Moment hierarchy for the spin-1/2 Heisenberg model on the anisotropic kagome lattice, J = (1, 0.5)

Spins 1/2 sit on the infinite anisotropic kagome lattice. Its 2D cell has three sites (A, B1, B2), and B1(0,1) is B1 shifted by (0,1) cells. Each cell's six bonds form two symmetry classes:
class 1, J₁ = 1: A–B1, A–B1(0,1), A–B2, A–B2(−1,1) (making a connected net)
class 2, J₂ = 0.5: B1–B2, B1–B2(−1,0) (making chains)
H = Σ J Sᵢ·Sⱼ counts each bond once, with ħ = 1. Bound the ground-state energy per site, e.

Bounds and proved ranges are rounded outwards (lower ends down, upper ends up), and a tiny safety margin can shift even round values. Gaps and percentages come from the printed numbers.

Let c₁, c₂ be the means of ⟨S·S⟩ over each class. Then e = (4/3)c₁ + (1/3)c₂. Adding angular momenta shows 4c₁ ≥ −3/2 on a four-arm star (A, B1, B2, B1(0,1), B2(−1,1)) and 2c₁ + c₂ ≥ −3/4 on a triangle (A, B1, B2). Multiplying by 1/6 and 1/3 and summing gives e ≥ −0.5000.

Any state bounds e from above. These repeat a unit along the given cell vectors, perhaps with commuting or disjoint gates on top, so that interval arithmetic can evaluate them on the infinite lattice.
optimized unit | repeated by | e ≤
three unentangled spins | (1,0) (0,1) | −0.25 + 10⁻⁶
three spins with 6 commuting gates exp(−iθSᶻSᶻ), one a bond, in local axes | (1,0) (0,1) | −0.3901
one 12-site cluster | (2,−2) (1,1) | −0.3734
one 12-site cluster joined by three 4-site gates | (2,−2) (1,1) | −0.4032

The matrix ⟨P†Q⟩ over any list of operators is positive semidefinite in every state. A ground state averaged over symmetries keeps its energy, so entries can be equated under translations and 4 point operations, and many vanish or coincide by spin symmetries and time reversal. Optimizing over the remaining entries, or moments, is a semidefinite program, whose dual certificate is verified in interval arithmetic. Lists are centred on A and B1, with 1 included, and reach is the sum of an operator's sites' distances from the centre, in bonds. For example, with A, B1, B2 as sites 0 to 2, the matrix's real part, summed over components, includes
P \ Q | S₀ | S₁ | S₂ | iS₀×S₁ | iS₀×S₂
S₀ | 3/4 | c₁ | c₁ | −c₁ | −c₁
S₁ | c₁ | 3/4 | c₂ | c₁ | 0
S₂ | c₁ | c₂ | 3/4 | 0 | c₁
iS₀×S₁ | −c₁ | c₁ | 0 | 3/8 − (1/2)c₁ | (1/2)c₂
iS₀×S₂ | −c₁ | 0 | c₁ | (1/2)c₂ | 3/8 − (1/2)c₁

rung | operators added (how many at each centre) | moments | e ≥ | relative gap to −0.4032 | uncertified c₁, c₂ | seconds
1 | Sᵢ to reach 1 (5+5) | 7 | −0.7501 | 86% | −0.75, 0.75 | <0.1
2 | Sᵢ to reach 4 (45+45) | 88 | −0.7501 | 86% | −0.75, 0.75 | <0.1
3 | Sᵢ·Sⱼ on bonds to reach 5 (34+34) | 192 | −0.5001 | 24% | −0.38, 0.00 | <0.1
4 | Sᵢ×Sⱼ on bonds to reach 5 (34+34) | 400 | −0.4520 | 12% | −0.30, −0.14 | 0.2
5 | rank-2 SᵢSⱼ on bonds to reach 5 (34+34) | 400 | −0.4520 | 12% | −0.30, −0.14 | 0.3
6 | products of spins two steps apart to reach 3 (60+60) | 993 | −0.4310 | 6.9% | −0.32, −0.01 | 0.6
7 | three-spin products to reach 3 (56+56) | 1391 | −0.4131 | 2.5% | −0.32, 0.05 | 2
8 | Sᵢ·Sⱼ on bonds to reach 10 (118+118); Sᵢ×Sⱼ on bonds to reach 7 (64+64); rank-2 SᵢSⱼ on bonds to reach 7 (64+64); products of spins two steps apart to reach 5 (186+186); three-spin products to reach 6 (168+168) | 6929 | −0.4120 | 2.2% | −0.33, 0.08 | 110
Rank 2 is the symmetric traceless part of the tensor product, and pairs two steps apart get all three products. Three-spin products live on connected triples, as Sᵢ(Sⱼ·Sₖ) and Sᵢ·(Sⱼ×Sₖ). The levels of a bond require −c₂ ≥ −0.25, but rungs 1 and 2 have −0.75 and −0.75. Rung 3 has 0.00. Here and below, a list inherits the bound of any list that it contains, where that is higher than its own solve gave.

Starting from rung 7's −0.4131, each group of operators is either dropped or extended by one shell, and the extensions' gains were used to choose rung 8:
operators | e ≥ if dropped | next reach (how many) | moments | e ≥ if extended
Sᵢ | −0.4158 | 5 (67+67) | 1693 | −0.4131
Sᵢ·Sⱼ on bonds | −0.4136 | 6 (44+44) | 1457 | −0.4131
Sᵢ×Sⱼ on bonds | −0.4161 | 6 (44+44) | 1523 | −0.4131
rank-2 SᵢSⱼ on bonds | −0.4131 | 6 (44+44) | 1589 | −0.4131
products of spins two steps apart | −0.4148 | 4 (114+114) | 1909 | −0.4130
three-spin products | −0.4310 | 4 (88+88) | 2126 | −0.4127
Dropping three-spin products costs most, 0.0179 or 181% of that rung's gap. Of the extensions that were run, that of three-spin products gains most, 0.0004 or 4.0% of that rung's gap. Adding Sᵢ·Sⱼ on bonds gained 0.25 at first, but only 0.0005 of that is lost by dropping them now.

Rung 8 raises the −0.5000 worked out above to −0.4120, with a separate certificate that isn't printed. So −0.4120 ≤ e ≤ −0.4032, which is 0.1532 to 0.1620 below the unentangled state's −0.25. Diagonalizing 18 sites with periods (2,1) (2,−2) gives an uncertified −0.4115. Minimizing and maximizing a mean under rung 7 and e ≤ −0.4032 bounds it too.
symmetry-averaged mean | rung 8, uncertified | best trial state | proved range
c₁ | −0.328 | −0.354 | −0.361 to −0.255
c₂ | 0.077 | 0.205 | −0.189 to 0.228
S·S on A–B1(1,0) (2 steps) | −0.064 | not run | −0.202 to 0.181
S·S on A–A(0,1) (2 steps) | 0.110 | not run | −0.062 to 0.201
S·S on A–A(1,0) (3 steps) | 0.042 | not run | ≥ −0.271
S·S on A–B1(−1,0) (3 steps) | −0.044 | not run | ≥ −0.273
S·S on A–A(1,1) (4 steps) | 0.015 | not run | not run

At other values of J₂, rung 7 and a state with commuting gates, its repeating unit and angles chosen afresh for each row, give these bounds, beside the rung's uncertified means:
J₂ | e ≥ | e ≤ | relative gap | c₁ | c₂ | S·S on A–B1(1,0)
−0.1 | −0.4956 | −0.4764 | 4.0% | −0.36 | 0.22 | −0.17
0.1 | −0.4665 | −0.4474 | 4.3% | −0.36 | 0.22 | −0.16
0.3 | −0.4381 | −0.4186 | 4.7% | −0.36 | 0.21 | −0.14
0.7 | −0.4290 | −0.3636 | 18% | −0.26 | −0.17 | 0.03
0.9 | −0.4544 | −0.3662 | 24% | −0.24 | −0.21 | 0.03
1.3 | −0.5228 | −0.4261 | 23% | −0.20 | −0.30 | 0.04